Barta's bound for the XXZ model on a 20-site fragment of the body-centred cubic lattice

For 20 spins 1/2, H = Σ (SᵢˣSⱼˣ + SᵢʸSⱼʸ + 2 SᵢᶻSⱼᶻ) over 40 bonds: 1–3, 1–4, 1–5, 2–5, 2–6, 2–7, 3–8, 3–9, 4–8, 4–9, 4–10, 5–9, 5–10, 5–11, 5–12, 6–11, 6–12, 6–13, 7–12, 7–13, 8–14, 8–15, 9–14, 9–15, 9–16, 10–15, 10–16, 11–16, 11–17, 12–16, 12–17, 12–18, 13–17, 13–18, 14–19, 15–19, 16–19, 16–20, 17–20, 18–20. Bound the lowest energy E with total Sᶻ = 0, and the step from E to the lowest energy with Sᶻ = 1.

Bounds are rounded outwards (lower ones down, upper ones up) unless marked “about”, and the stars' minima are rounded down. Errors and the step's range come from the printed bounds.

Rotating the sublattice {1,2,8…13,19,20} by π about z (Marshall) makes every exchange element −1/2, so E ≥ min Hψ/ψ for any ψ > 0 on the 184,756 configurations with 10 spins down. If a counts antiparallel bonds, ψ = 1 has Hψ/ψ = 20 − 1.5a. As a is at most 40 and averages 40×2×10×10/(20×19) = 400/19, −40 ≤ E ≤ −11.578.

Take ψ = tᵃ with t = 1.32. Exchanging an antiparallel bond's spins adds −½t^(the change in a) to the diagonal energy. The worst configuration at 16 of the 31 values of a:
a | configurations | down spins of the worst | Hψ/ψ
40 | 2 | {3…7,14…18} | −20 − ½(4t⁻⁴ + 8t⁻⁵ + 8t⁻⁶ + 8t⁻⁷ + 8t⁻⁸ + 4t⁻¹⁰) ≥ −23.545
35 | 16 | {2,3,4,5,7,14…18} | −15 − ½(t⁵ + t⁻¹ + 2t⁻³ + 6t⁻⁴ + 7t⁻⁵ + 8t⁻⁶ + 4t⁻⁷ + 5t⁻⁸ + t⁻¹⁰) ≥ −21.024
33 | 88 | {3…7,12,14,15,16,17} | −13 − ½(t⁷ + 2t⁻¹ + 3t⁻² + 2t⁻³ + 4t⁻⁴ + 7t⁻⁵ + 8t⁻⁶ + 2t⁻⁷ + 4t⁻⁸) ≥ −21.194
31 | 232 | {1,3,6,7,10,14…18} | −11 − ½(t⁴ + t³ + t² + t + 2t⁻¹ + 3t⁻² + 4t⁻³ + 6t⁻⁴ + 7t⁻⁵ + 5t⁻⁶) ≥ −20.022
29 | 968 | {1,3,6,7,9,14…18} | −9 − ½(t⁶ + t⁴ + t³ + 2t + 1 + t⁻¹ + 4t⁻² + 2t⁻³ + 4t⁻⁴ + 7t⁻⁵ + 5t⁻⁶) ≥ −20.100
27 | 3080 | {3,4,6,7,11,12,14,15,16,17} | −7 − ½(2t⁶ + t⁵ + 2t + 3 + 2t⁻¹ + 2t⁻² + 2t⁻³ + 4t⁻⁴ + 5t⁻⁵ + 4t⁻⁶) ≥ −20.541
25 | 8272 | {3,4,6,7,9,13…17} | −5 − ½(t¹⁰ + t⁵ + 2 + 4t⁻¹ + 7t⁻² + 4t⁻³ + 5t⁻⁴ + t⁻⁵) ≥ −21.376
23 | 19,128 | {2…6,9,13,14,15,17} | −3 − ½(t¹⁰ + t³ + 2t² + 2t + 4 + t⁻¹ + 6t⁻² + 4t⁻³ + 2t⁻⁴) ≥ −20.542
21 | 27,392 | {2,3,4,5,7,9,13,14,15,18} | −1 − ½(t¹⁰ + t⁴ + 2t³ + 3t² + t + 2 + t⁻¹ + 4t⁻² + 4t⁻³ + 2t⁻⁴) ≥ −19.848
19 | 21,360 | {2,3,4,6,7,9,13,14,15,18} | 1 − ½(t⁸ + 2t⁶ + t⁵ + t⁴ + t³ + 2t² + t + 4 + 2t⁻¹ + 2t⁻³ + 2t⁻⁴) ≥ −19.495
17 | 8832 | {2,3,5,7,9,11,12,14,16,19} | 3 − ½(t⁶ + 2t⁵ + 3t⁴ + 4t³ + 2t² + 2t + 3) ≥ −17.369
15 | 2224 | {2,5,6,9,10,11,12,14,16,19} | 5 − ½(2t⁷ + t⁶ + t⁵ + t⁴ + 2t³ + 4t² + 2t + 2) ≥ −16.255
13 | 504 | {2,3,6,7,8,9,13,14,15,19} | 7 − ½(t⁶ + 3t⁵ + 7t⁴ + t³ + t²) ≥ −14.304
11 | 104 | {1…5,8,9,10,11,15} | 9 − ½(t¹⁰ + t⁵ + 2t⁴ + 2t³ + 2t² + t + 2) ≥ −9.772
9 | 24 | {1,3,4,5,8,9,10,11,14,15} | 11 − ½(t⁸ + t⁶ + t⁵ + t⁴ + t³ + 3t² + 1) ≥ −4.039
6 | 4 | {1,3,4,5,8,9,10,14,15,19} | 14 − ½(2t⁶ + 2t⁴ + 2t³) ≥ 3.374
The other values of a give at least −23.425, so E ≥ −23.545.

For comparison, a star of d bonds with Sᶻ = m has its lowest level at −Δ/4 − ½√((d+1)²/4 + (Δ² − 1)m²) if |m| ≤ (d − 1)/2, where Δ = 2 is the zz coupling. Its polarized states, at Δd/4, lie higher. H is the sum of the stars of 3, 4 and 6 bonds around {1,2,8…13,19,20}, with the minima −0.5 − ½√(2² + 3×1²), −0.5 − ½√(2.5² + 3×1.5²) and −0.5 − ½√(3.5² + 3×2.5²), so E ≥ −4×1.823 − 4×2.303 − 2×3.284 = −23.072.

The eigenvector certifies −21.65919 ≤ E ≤ −21.65918. Barta's and Rayleigh's bounds, each optimized, with parameters counted after symmetry and errors relative to that upper end:
  tᵃ (1 parameter, 0.7 s): −23.516 (8.6%) and −20.908 (3.5%)
  a factor per bond (10 parameters, 0.9 s): −22.506 (3.9%) and −21.088 (2.6%)
  + pairs at distance 2 (31 parameters, 3 s): −21.911 (1.2%) and −21.347 (1.4%)
  + all pairs (51 parameters, 6 s): −21.839 (0.83%) and −21.503 (0.72%)
Rayleigh's best t is about 1.686, and at its unrounded value Barta's bound is about −113.2.

With 9 spins down, such functions give [−19.812, −18.803]. So by them alone the step lies between −19.812 + 21.503 = 1.691 and −18.803 + 21.839 = 3.036. That sector's eigenvector certifies [−18.97082, −18.97081], and the two eigenvectors narrow the difference to [2.68836, 2.68838].